Handy–Bessis bounds for the potential −1/r − 2r + 3r³ + 0.5r⁴ (three dimensions, ℓ = 0)

A particle in three dimensions has H = ½p² + V(r), with V = −1/r − 2r + 3r³ + 0.5r⁴ and ħ = m = 1. Its angular momentum is ℓ = 0. Bound the lowest level of this sector, E₀.

Bounds, including derived ones, are rounded outwards (lower ones down, upper ones up). Widths come from the printed numbers.

The reduced radial function u obeys −0.5u″ + Uu = Eu, with U = V, and vanishes at the origin like r. The lowest state has no node, so μₜ = ∫rᵗ Gu dr, with G = r, are the moments of a positive measure. For a test function Gh, (H − E)Gh = GR with
  R = −0.5h″ − r⁻¹h′ + (0.5r⁴ + 3r³ − 2r − r⁻¹ − E)h.
At E = E₀, ∫GRu dr = 0. Taking h = rᵗ gives
  0.5μₜ₊₄ + 3μₜ₊₃ − 2μₜ₊₁ − Eμₜ − μₜ₋₁ − 0.5t(t + 1)μₜ₋₂ = 0
With μ₀ = 1, in terms of E, μ₁, μ₋₁, μ₂ and μ₃,
  μ₄ = 2E + 4μ₁ + 2μ₋₁ − 6μ₃
  μ₅ = 2 − 12E − 24μ₁ + 2Eμ₁ − 10μ₋₁ + 4μ₂ + 36μ₃
  μ₆ = −6 + 72E + 146μ₁ − 12Eμ₁ + 60μ₋₁ − 24μ₂ + 2Eμ₂ − 212μ₃
  μ₇ = 36 − 424E − 848μ₁ + 72Eμ₁ − 352μ₋₁ + 146μ₂ − 12Eμ₂ + 1248μ₃ + 2Eμ₃

Their Hankel matrix must be positive, also when weighted by r⁻¹. For instance,
  μ₂μ₄ − μ₃² = 2Eμ₂ + 4μ₁μ₂ − 6μ₂μ₃ + 2μ₂μ₋₁ − μ₃² ≥ 0
  μ₃μ₅ − μ₄² = −4E² − 16Eμ₁ + 2μ₃ + 12Eμ₃ − 8Eμ₋₁ − 16μ₁² + 24μ₁μ₃ + 2Eμ₁μ₃ − 16μ₁μ₋₁ + 4μ₂μ₃ + 14μ₃μ₋₁ − 4μ₋₁² ≥ 0
Where that fails, some h has R > 0, which the integral above forbids at E₀. At E = −0.2,
  h = r² − 3r + 2.4
  h′ = 2r − 3
  h″ = 2
  R = 0.5r⁶ + 1.5r⁵ − 7.8r⁴ + 5.2r³ + 6.2r² − 6.4r + 0.48 + 0.6r⁻¹
R is positive for r > 0, with minimum 0.11 at r ≈ 0.656. As h > 0 too, the local energy E + R/h exceeds E, and E₀ > −0.2 (Barta).
At E = 0.7,
  h = r⁴ − 4r³ + 4r² + 2.1r − 3.7
  h′ = 4r³ − 12r² + 8r + 2.1
  h″ = 12r² − 24r + 8
  R = 0.5r⁸ + r⁷ − 10r⁶ + 11.05r⁵ + 11.75r⁴ − 17.3r³ − 13r² + 25.93r − 11.51 + 1.6r⁻¹
R is positive for r > 0, with minimum 0.011 at r ≈ 1.06. Here h changes sign at r ≈ 1.48. Kept only where h < 0, so that hR < 0, the test function is a trial state of energy below E, so E₀ < 0.7.
The table has the best bounds found as more moments are used, each with an exactly checked h. Diagonalization guides the search for E. The interval's width is relative to the first excitation energy in this sector, E₁ − E₀ ≈ 6.45.

moments up to | matrix size | E₀ | width | seconds
r⁴ | 3 | none | — | 0.02
r⁶ | 4 | ≥ 0.002 | — | 0.02
r⁸ | 5 | [0.04, 0.65] | 0.095 | 0.03
r¹⁰ | 6 | [0.430, 0.64] | 0.033 | 0.05
r¹² | 7 | [0.432, 0.472] | 0.0062 | 0.06
r¹⁴ | 8 | [0.4612, 0.469] | 0.0012 | 0.09
r¹⁶ | 9 | [0.4624, 0.46381] | 2.2×10⁻⁴ | 0.1
r²⁰ | 11 | [0.463296, 0.463328] | 5.0×10⁻⁶ | 0.2
r²⁴ | 13 | [0.46331125, 0.4633123] | 1.6×10⁻⁷ | 0.2

With moments up to r⁸: without the matrix weighted by r⁻¹, only E₀ ≥ −59.3 is found. Any positive factor may multiply both the measure and the test function, which changes the recursion. With moments up to r⁸, and factors scaled to the diagonalized state's size:

factor | E₀ | width
exp(−r) | [0.21, 1.0] | 0.12
exp(−2r) | [0.33, 1.3] | 0.15
exp(−6r) | [0.27, 1.9] | 0.25
exp(−0.7r²) | [0.37, 0.69] | 0.050
exp(−2r²) | [0.39, 0.55] | 0.025
exp(−4r²) | [−118.1, 1.7] | 19

With the factor exp(−2r²),
  R = −0.5h″ + (4r − r⁻¹)h′ + (0.5r⁴ + 3r³ − 8r² − 2r + 6 − r⁻¹ − E)h
  0.5μₜ₊₄ + 3μₜ₊₃ − 8μₜ₊₂ − 2μₜ₊₁ + [2(2t + 3) − E]μₜ − μₜ₋₁ − 0.5t(t + 1)μₜ₋₂ = 0
At E = 0.36,
  h = r⁴ − 3r³ + 6r² − 3.46r + 3.44
  h′ = 4r³ − 9r² + 12r − 3.46
  h″ = 12r² − 18r + 12
  R = 0.5r⁸ + 1.5r⁷ − 14r⁶ + 38.27r⁵ − 29.02r⁴ − 27.92r³ + 54.24r² − 28.2344r + 4.8616 + 0.02r⁻¹
R is positive for r > 0, with minimum 0.032 at r ≈ 0.499. Also h > 0, so E₀ > 0.36.
At E = 0.6,
  h = r⁴ + 10r³ − 40r² + 24.3r − 30
  h′ = 4r³ + 30r² − 80r + 24.3
  h″ = 12r² + 60r − 80
  R = 0.5r⁸ + 8r⁷ + 2r⁶ − 189.85r⁵ + 379.3r⁴ − 31.4r³ − 364.6r² + 268.42r − 66.3 + 5.7r⁻¹
R is positive for r > 0, with minimum 0.39 at r ≈ 0.691. Here h changes sign at r ≈ 2.75, so E₀ < 0.6.

moments up to | E₀ with this factor | width | seconds
r⁴ | none | — | 0.01
r⁶ | [−0.2, 1.7] | 0.29 | 0.02
r⁸ | [0.39, 0.55] | 0.025 | 0.03
r¹⁰ | [0.4593, 0.469] | 0.0015 | 0.04
r¹² | [0.46309, 0.4645] | 2.2×10⁻⁴ | 0.07
r¹⁴ | [0.463279, 0.46337] | 1.4×10⁻⁵ | 0.07
r¹⁶ | [0.4633102, 0.4633138] | 5.6×10⁻⁷ | 0.08
r²⁰ | [0.46331146, 0.46331149] | 4.7×10⁻⁹ | 0.1

Let E* be the lowest level for ℓ = 1. With test functions r² exp(−2r²) h,
  R = −0.5h″ + (4r − 2r⁻¹)h′ + (0.5r⁴ + 3r³ − 8r² − 2r + 10 − r⁻¹ − E)h
  0.5μₜ₊₄ + 3μₜ₊₃ − 8μₜ₊₂ − 2μₜ₊₁ + [2(2t + 5) − E]μₜ − μₜ₋₁ − 0.5t(t + 3)μₜ₋₂ = 0
  μ₄ = −20 + 2E + 4μ₁ + 2μ₋₁ + 16μ₂ − 6μ₃
  μ₅ = 122 − 12E − 52μ₁ + 2Eμ₁ − 8μ₋₁ − 92μ₂ + 52μ₃
  μ₆ = −1042 + 104E + 378μ₁ − 12Eμ₁ + 80μ₋₁ + 772μ₂ + 2Eμ₂ − 404μ₃
At E = 3.5,
  h = r² − 0.6r + 1.15
  h′ = 2r − 0.6
  h″ = 2
  R = 0.5r⁶ + 2.7r⁵ − 9.225r⁴ + 6.25r³ + 6.5r² − 9.6r + 3.075 + 0.05r⁻¹
R is positive for r > 0, with minimum 0.045 at r ≈ 0.746. Also h > 0, so E* > 3.5.
At E = 3.8,
  h = r⁴ − 2r³ − 1.2r² + 0.5r − 3.5
  h′ = 4r³ − 6r² − 2.4r + 0.5
  h″ = 12r² − 12r − 2.4
  R = 0.5r⁸ + 2r⁷ − 14.6r⁶ + 10.65r⁵ + 35.55r⁴ − 49.5r³ − 2.04r² + 31.3r − 16.2 + 2.5r⁻¹
R is positive for r > 0, with minimum 0.026 at r ≈ 0.860. Here h changes sign at r ≈ 2.59, so E* < 3.8.
Moments up to r²⁰ put E* in [3.74772317, 3.74772321], and E* − E₀ in [3.28441168, 3.28441175].